The kinetic energy of sulfur dioxide from density matrices under an energy cap

Sulfur dioxide, SO₂, lies in the yz plane, with z pointing from S along the bisector of its two equal bonds. It has S–O = 1.46 Å and ∠OSO = 118°. Ĥ is the Coulomb Hamiltonian of 8 electrons (24 more are frozen) in 7 orbitals: 2b₁² 5b₂² 1a₂² 8a₁² of Hartree–Fock (RHF) in cc-pVDZ, and the 3 virtual combinations closest to the STO-3G space. Its rounded integrals define a finite-basis problem, not the continuum one. Energies are in mEh, with totals counted from E(RHF) = −547.177 Eh. The Fock levels are 2b₁ −650 (54% on O), 5b₂ −525 (100% on O), 1a₂ −499 (100% on O), 8a₁ −485 (69% on O), 3b₁ 72 (54% on S), 9a₁ 426 (55% on S) and 6b₂ 505 (63% on S). Percentages are uncertified weights of orbitals on sets of like atoms and, below, of vectors in excitations i → a of the RHF determinant (only the largest are listed).

ψ is the lowest of 136 ¹A₁ states (in C₂v), and A is the kinetic energy, ½Σp² over the 8 active electrons (in Eh). Operators are projected on these states. Enclose ⟨A⟩ in ψ by semidefinite programs over the 197 elements of the one- and two-electron density matrices, given the electron number N, the spin S and an upper bound U on the energy. Bounds are rounded outwards. Widths are taken from the printed bounds; other table entries, intermediate steps and diagnostics use unrounded values.

The one-electron matrix of A has the rounded eigenvalues 1.88, 2.15, 2.35, 2.42, 3.37, 4.59, 4.63. Filling the unrounded ones from either end with 4 pairs gives A₋ = 17.5 ≤ A ≤ A₊ = 30.1. Shell by shell, RHF gives 2×1.916 (2b₁) + 2×2.378 (5b₂) + 2×2.146 (1a₂) + 2×2.422 (8a₁) ≈ 17.72. Every state has ⟨O†O⟩ ≥ 0 for O ~ aa (D), a†a† (Q) and a†a (G), and ⟨O†O + OO†⟩ ≥ 0 for aaa (T1) and a†aa (T2). For O ~ a†a that keep its spin and spatial symmetry, the eigenstate ψ also obeys 3 Brillouin equations ⟨[Ĥ, O]⟩ = 0 (B) and, being the lowest, stability, ⟨[O†, [Ĥ, O]]⟩ ≥ 0 (St). So ⟨A⟩ lies between the extremes of A over all density matrices that pass these tests and have ⟨Ĥ⟩ ≤ U; no gap is needed. With U = −73.61, from full CI, verified dual solutions give these intervals, whose widths are in units of 0.163, the distance from RHF's 17.725 to the uncertified true 17.888:
conditions | largest block | seconds | energy ≥ | ⟨A⟩ | width
D and occupations ≤ 2 | 10 | 0.22 | −3409 | [17.5, 29.5] | 74
DQ | 10 | 0.27 | −513 | [17.6, 24.0] | 39
DQG | 13 | 0.54 | −80.7 | [17.78, 18.11] | 2.0
DQG + B | 13 | 0.54 | −80.7 | [17.80, 18.09] | 1.8
DQG + T1 + T2 | 86 | 7.9 | −73.97 | [17.858, 17.927] | 0.42
DQG + T1 + T2 + B | 86 | 7.7 | −73.97 | [17.863, 17.922] | 0.36

B removes 12% of the DQG width. It cannot raise the energy bound, since the relaxed set is closed under orbital rotations. T1 and T2 take the distance from that bound to U from 7.09 to 0.36, for which a square-root law predicts a width of 0.33×√(0.36/7.09) ≈ 0.074; it is 0.069. Keeping occupations between 0 and 2, DQG + B gives [17.79, 18.11] without D, [17.77, 18.35] without Q and [17.7, 23.9] without G.

On states of this N and S, with the squares O†O sorted by O's spin, the DQG certificates read, with rounded multipliers, A − 17.78 ⪰ 0.00844(U − Ĥ) + squares, whose mean in ψ includes 58% from singlet G, 22% from triplet G and 8.4% from singlet Q; and 18.11 − A ⪰ 0.0147(U − Ĥ) + squares, whose mean in ψ includes 56% from singlet G, 22% from singlet Q and 13% from triplet G. DQG's extreme one-electron density matrices (uncertified) differ most in:
element | of A | at the minimum | in ψ | at the maximum
8a₁–9a₁ | 0.06 | 0.037 | 0.086 | 0.146
3b₁ | 3.33 | 0.067 | 0.098 | 0.168
1a₂ | 2.15 | 1.957 | 1.933 | 1.884
5b₂–6b₂ | 0.24 | −0.089 | −0.052 | −0.022
The minimum has |⟨[Ĥ, O]⟩| = 68 for the rotation of 5b₂ into 6b₂, and a violated doublet T2 condition, led by a†(9a₁) a(6b₂) a(3b₁). The maximum has |⟨[Ĥ, O]⟩| = 59 for the rotation of 8a₁ into 9a₁, and a violated doublet T2 condition, led by a†(9a₁) a(6b₂) a(3b₁).

Looser caps give these intervals, beside the extremes over genuine states under the same cap:
cap U | all ¹A₁ states (uncertified) | DQG | DQG + B | DQG + B + St
none | – | [17.5, 30.1] | [17.7, 29.5] | [17.7, 28.1]
0 (RHF) | [17.61, 18.60] | [17.6, 18.8] | [17.71, 18.68] | [17.71, 18.68]
−68.1 (CISD) | [17.77, 18.04] | [17.74, 18.18] | [17.77, 18.16] | [17.77, 18.16]
−73.61 (full CI) | [17.8847, 17.8912] | [17.78, 18.11] | [17.80, 18.09] | [17.80, 18.09]

With no cap, B and St leave 83% of DQG's interval, and B alone 94%. The RHF value, 17.7247, is first excluded by DQG, and DQG + T1 + T2 + B proves that correlation in this space raises ⟨A⟩ by 0.138 to 0.198 Eh.